A Delsarte–Yudin test of an extended cyclic code of length 16 and dimension 7 over GF(2) as a ground state of 1/(r² + 1) on S¹⁵

N = 128 classical particles lie on the unit sphere in ℝ¹⁶, and r is the chord between two. The energy E sums 1/(r² + 1) over all 8128 pairs, and E₀ is its minimum. The candidate is the sequences of length 15 over GF(2) that obey the linear recurrence with characteristic polynomial z⁷ + z⁶ + z⁴ + 1, each followed by its sum, with each symbol replaced by ±1 and the whole vector normalized.

Bounds are rounded outwards (lower ones down, upper ones up). Unlike other decimals, differences from a bound (also as percentages) use its printed value, and shares of the slack are rounded so that they add up.

Words that differ in w places have the inner product 1 − (1/8)w. The code is linear, and listing it gives each word's partners as 48 at w = 6, 30 at w = 8, 48 at w = 10, 1 at w = 16.

With t = x·y = 1 − r²/2, a pair has f(t) = 1/(3 − 2t). The zonal polynomials of S¹⁵ are P₁ = t, P₂ = (16t² − 1)/15, P₃ = (6t³ − t)/5, P₄ = (120t⁴ − 36t² + 1)/85, … Decimals are calculated from unrounded values, and then rounded.
t | partners n | f | P₂ | P₃ | P₄
−1 | 1 | 1/5 | 1 | −1 | 1
−1/4 | 48 | 2/7 | 0 | 1/32 | −5/544
0 | 30 | 1/3 | −1/15 | 0 | 1/85
1/4 | 48 | 2/5 | 0 | −1/32 | −5/544
So E/N = ½ Σ n f = 1509/70. The candidate's structure factors S_k = 1 + Σ n P_k are S₁ = 0, S₂ = 0, S₃ = 0, S₄ = 25/17, so it's a 3-design. Any configuration's S_k are sums of squares, and for h = Σ c_k P_k,
2E/N = 128c₀ − h(1) + Σ n (f − h) + Σ_(k≥1) c_k S_k.
A bound needs h ≤ f and c₁, c₂, … ≥ 0.

Interpolating f at its own −1, −1/4, −1/4, 0, 0, 1/4, 1/4 gives Newton coefficients 1/5, 4/35, 16/245, 32/735, 64/2205, 256/11025, 1024/55125, and h = 227119/661500 + (7958/33075) P₁ + (129007/808500) P₂ + (7264/72765) P₃ + (9248/165375) P₄ + (1088/40425) P₅ + (5168/606375) P₆. It proves E₀/N ≥ 21.5063, and misses the candidate by (c₄S₄ + c₆S₆)/2 ≈ 0.0508.

In an ideal 3-design, the 127 partners would have Σt = −1, Σt² = 7, Σt³ = −1. Gauss quadrature puts them at the roots of 37t² + 5t − 2, that is at −0.3097, 0.1745, with weights 47.84, 79.16. Let h touch f nearby. The divided differences of f at −1/3, −1/3, 1/5, 1/5 are
order 0: 3/11, 3/11, 5/13, 5/13
order 1: 18/121, 30/143, 50/169
order 2: 180/1573, 300/1859
order 3: 1800/20449
Newton's products expand as
t + 1/3 = 1/3 + P₁
(t + 1/3)² = 25/144 + (2/3) P₁ + (15/16) P₂
(t + 1/3)²(t − 1/5) = 1/144 + (13/90) P₁ + (7/16) P₂ + (5/6) P₃
So h = 2549/7436 + (34/143) P₁ + (11925/81796) P₂ + (1500/20449) P₃. The slack f − h = (1800/20449)(t + 1/3)²(t − 1/5)²/(3/2 − t) is nonnegative on [−1, 1). Hence E₀/N ≥ (128c₀ − h(1))/2 = (128 × 2549/7436 − 16353/20449)/2, and
21.5388 ≤ E₀/N ≤ 21.5572.

These bounds differ by 0.0184, which is 7.4% of the 0.247 saved over random positions. Of the slack, 61.5% comes from t = −1, 9.3% from t = −1/4, 21.4% from t = 0 and 7.8% from t = 1/4. The candidate is not a ground state: numerical descent reaches a verified E/N ≤ 21.5449, which is below the candidate's E/N by 0.0122, or 66% of the gap. So 21.5388 ≤ E₀/N ≤ 21.5449.

Lower degrees give 21.05 (degree 1, contacts at −0.008) and 21.37 (degree 2, contacts at −1, 0.048).